Torsional levels of cyclobutylamine

Let φ be the H–C–N–(lone pair) dihedral angle of cyclobutylamine (SMILES NC1CCC1), in one puckered conformation. In cm⁻¹, on 2π-periodic functions,

H = −F d²/dφ² + V, F = 9.78, V = 489 + 78 cos φ + 230 cos 2φ + 376 cos 3φ + 29 cos 4φ − 6 cos 5φ.

V was fitted to MP2/def2-TZVP energies along a relaxed scan (rms error 4 cm⁻¹), and F to the inverse reduced moment of inertia; the rounded numbers define H. Let E₀ < E₁ < … be the levels whose states are even in φ. Bound the ground level E₀ and the spacings above it, and find what they prove about the shape of cyclobutylamine. All claims are about this model, not about experiment.

Bounds, including derived ones, the tabulated min U and any figure marked "at least", are rounded outwards (lower ones down, upper ones up). Percentages come from the printed numbers.

Between 0° and 180°, V peaks at 0° (1196.0) and 124° (707.2). The well at 65° has V = 0.84 and V″ = 4007.7, so its harmonic quantum is √(2·9.78·4007.7) = 279.98 and its harmonic ground level 140.83. The well at 180° has V = 300.00 and V″ = 1928.0, so its harmonic quantum is √(2·9.78·1928.0) = 194.19 and its harmonic ground level 397.10.

For any S(φ), Barta's inequality with exp S gives E₀ ≥ min U, where U = V − 9.78(S″ + S′²). A cosine series S makes U a polynomial in cos φ, whose minimum is checked by Sturm's theorem.

S = 4 cos φ − 2.3 cos 2φ gives U ≈ 307.3 + 297.1 cos φ + 218.3 cos 2φ + 196.0 cos 3φ + 132.5 cos 4φ − 6.0 cos 5φ, with the minima 74.7 at 64° and 81.8 at 144°.

S = 1.42 cos φ − 1.47 cos 2φ − 1.017 cos 3φ gives a U with the minima 126.93 at 57°, 127.00 at 79° and 318 at 180°.

S = 3.287 cos φ − 2.811 cos 2φ − 0.493 cos 3φ − 0.1915 cos 4φ gives a U with the minima 129.84 at 56°, 129.85 at 77° and 129.85 at 153°.

cosines in S | best min U found | distance to the upper bound 134.743418, relative to the zero-point energy 134 | time
1 | 0.8 | 100% | 80 ms
2 | 74.7 | 45% | 100 ms
3 | 126.9 | 5.9% | 200 ms
4 | 129.8 | 3.7% | 200 ms
6 | 133.84 | 0.67% | 300 ms
8 | 134.51 | 0.17% | 400 ms
12 | 134.712 | 0.023% | 900 ms

Excited levels need another argument. Keep cos mφ for m ≤ M. Within the omitted waves H ≥ 9.78m², and only the first 5 of them couple back, so a finite matrix bounds every level from below. That floor passes E₂ only from m ≈ √(391.6/9.78) = 6.3. The upper ends are Ritz values, and the results after this table use M = 24. Rows that would repeat the one above are left out.

M | E₀ | E₂ | time
4 | [30, 193] | [317, 492] | 6 ms
8 | [134.1, 135.8] | [391.4, 399.1] | 8 ms
12 | [134.7410, 134.7505] | [391.57325, 391.57378] | 10 ms
16 | [134.743413, 134.743439] | [391.573366, 391.573368] | 20 ms
20 | [134.743417, 134.743418] | [391.573366, 391.573367] | 20 ms

In this table Barta's bound with 4 cosines is passed at M = 8. The lowest harmonic level, 140.83, is too high by at least 6.0.

With E₁ in [387.8943, 387.8944], the spacing E₁ − E₀ is 253.15 to 253.16. The same truncation works in the other sector, where the bounds are subtracted before rounding. Among sin mφ, the lowest level is 0.00017547 to 0.00017548 above E₀. E₀ is about 572.5 below the lowest peak, at 124°.

Which levels belong to the well at 180°? A Ritz vector's residual, over the certified distance to the neighbouring levels, bounds the error in any probability (Davis–Kahan), here by 7×10⁻⁵. The weights from 124° to 180°, with its symmetric images, are:

level | energy | weight
E₀ | [134.743417, 134.743418] | ≤ 0.001
E₁ | [387.8943, 387.8944] | [0.010, 0.011]
E₂ | [391.573366, 391.573367] | [0.989, 0.990]

So E₂ is the first of these levels to lie mostly in that range, and it is below the well's rim, 707.2. That conformer of cyclobutylamine is 256.82 to 256.83 cm⁻¹ above the ground level. Against the well at 65°, the minima alone would say 299.16, and the harmonic levels 256.27.

Gaps and ratios use the printed bounds unless stated. Intermediate decimals and uncertified values are each rounded from full precision.